Charge transfer with three strictly correlated electrons on 6 sites of a kagome lattice

A finite lattice model has three electrons, at most one per site. Along two unit vectors at 60°, the sites are A (3,0), B (1,1), C (2,1), D (3,1), E (1,2), F (0,3):

     A
  B C D
   E
  F

The Coulomb pair energy 60/r is rounded to w = 60, 35, 30, 23, 20 at squared distances r² = 1, 3, 4, 7, 9. For 0 ≤ x ≤ 0.85 the mean occupations are ρ = A 0.25, B 0.6, C 0.95, D 0.35, E 0.85 − x, F x. A plan is a mixture of configurations (lists of occupied sites) with these means, and V(x) is the least mean repulsion of any plan.

The pair energies are
   B  C  D  E  F
A 35 60 60 30 20
B    60 30 60 35
C       60 60 30
D          35 23
E             60

Lower bounds. For a potential u on the sites, let c be the least of repulsion minus summed u over the 20 configurations. Averaging over a plan gives V(x) ≥ c + Σ u_i ρ_i(x), a line of slope u_F − u_E. Each u below is optimal at the stated x, and a configuration that attains c is in brackets.
1. At x = 0, u = (20, 50, 80, 25, 55, 0) has c = 150 − 155 = −5 (ACE) and Σuρ = 166.5 − 55x, so V ≥ 161.5 − 55x.
2. At x = 0.85, u = (22, 37, 62, 25, 37, 0) has c = 110 − 84 = 26 (ACF) and Σuρ = 126.8 − 37x, so V ≥ 152.8 − 37x.
3. Lines 1 and 2 cross at x ≈ 0.48, where u = (20, 37, 67, 25, 42, 0) has c = 150 − 129 = 21 (ACE) and Σuρ = 135.3 − 42x, so V ≥ 156.3 − 42x.
4. Lines 2 and 3 cross at x = 0.7, where u = (22, 37, 65, 25, 40, 0) has c = 150 − 127 = 23 (ACE) and Σuρ = 132.2 − 40x, so V ≥ 155.2 − 40x.

Upper bounds. At both ends, and wherever the highest line changes, a plan attains it:
x = 0: 0.4 BCE + 0.25 ACE + 0.15 BCD + 0.15 CDE + 0.05 BDE costs 0.4·180 + 0.25·150 + 0.15·150 + 0.15·155 + 0.05·125 = 161.5.
Lines 1 and 3, x = 5.2/13 = 0.4: 0.4 BCF + 0.25 ACE + 0.15 BCD + 0.15 CDE + 0.05 BDE costs 0.4·125 + 0.25·150 + 0.15·150 + 0.15·155 + 0.05·125 = 139.5.
Lines 3 and 4, x = 1.1/2 = 0.55: 0.4 BCF + 0.25 ACE + 0.15 BCD + 0.15 CDF + 0.05 BDE costs 0.4·125 + 0.25·150 + 0.15·150 + 0.15·113 + 0.05·125 = 133.2.
Lines 4 and 2, x = 2.4/3 = 0.8: 0.4 BCF + 0.25 ACF + 0.15 BCD + 0.15 CDF + 0.05 BDE costs 0.4·125 + 0.25·110 + 0.15·150 + 0.15·113 + 0.05·125 = 123.2.
x = 0.85: 0.4 BCF + 0.25 ACF + 0.15 BCD + 0.15 CDF + 0.05 BDF costs 0.4·125 + 0.25·110 + 0.15·150 + 0.15·113 + 0.05·88 = 121.35.
Mixing neighbouring plans attains it in between, so V is exact throughout. Its greatest sag below its end-to-end chord is 3.11, and relative to that the largest gap was 35% with 2 lines and 9.6% with 3.

At a kink two potentials are optimal, so their difference stops a combination of counts n from fluctuating:
x | slope | in every optimal plan
0.4 | −55 → −42 | n(ADF) = 1
0.55 | −42 → −40 | n(A) − n(CE) = −1
0.8 | −40 → −37 | n(CE) = 1
For any bias b between −55 and −42, V(x) − bx is least at x = 0.4.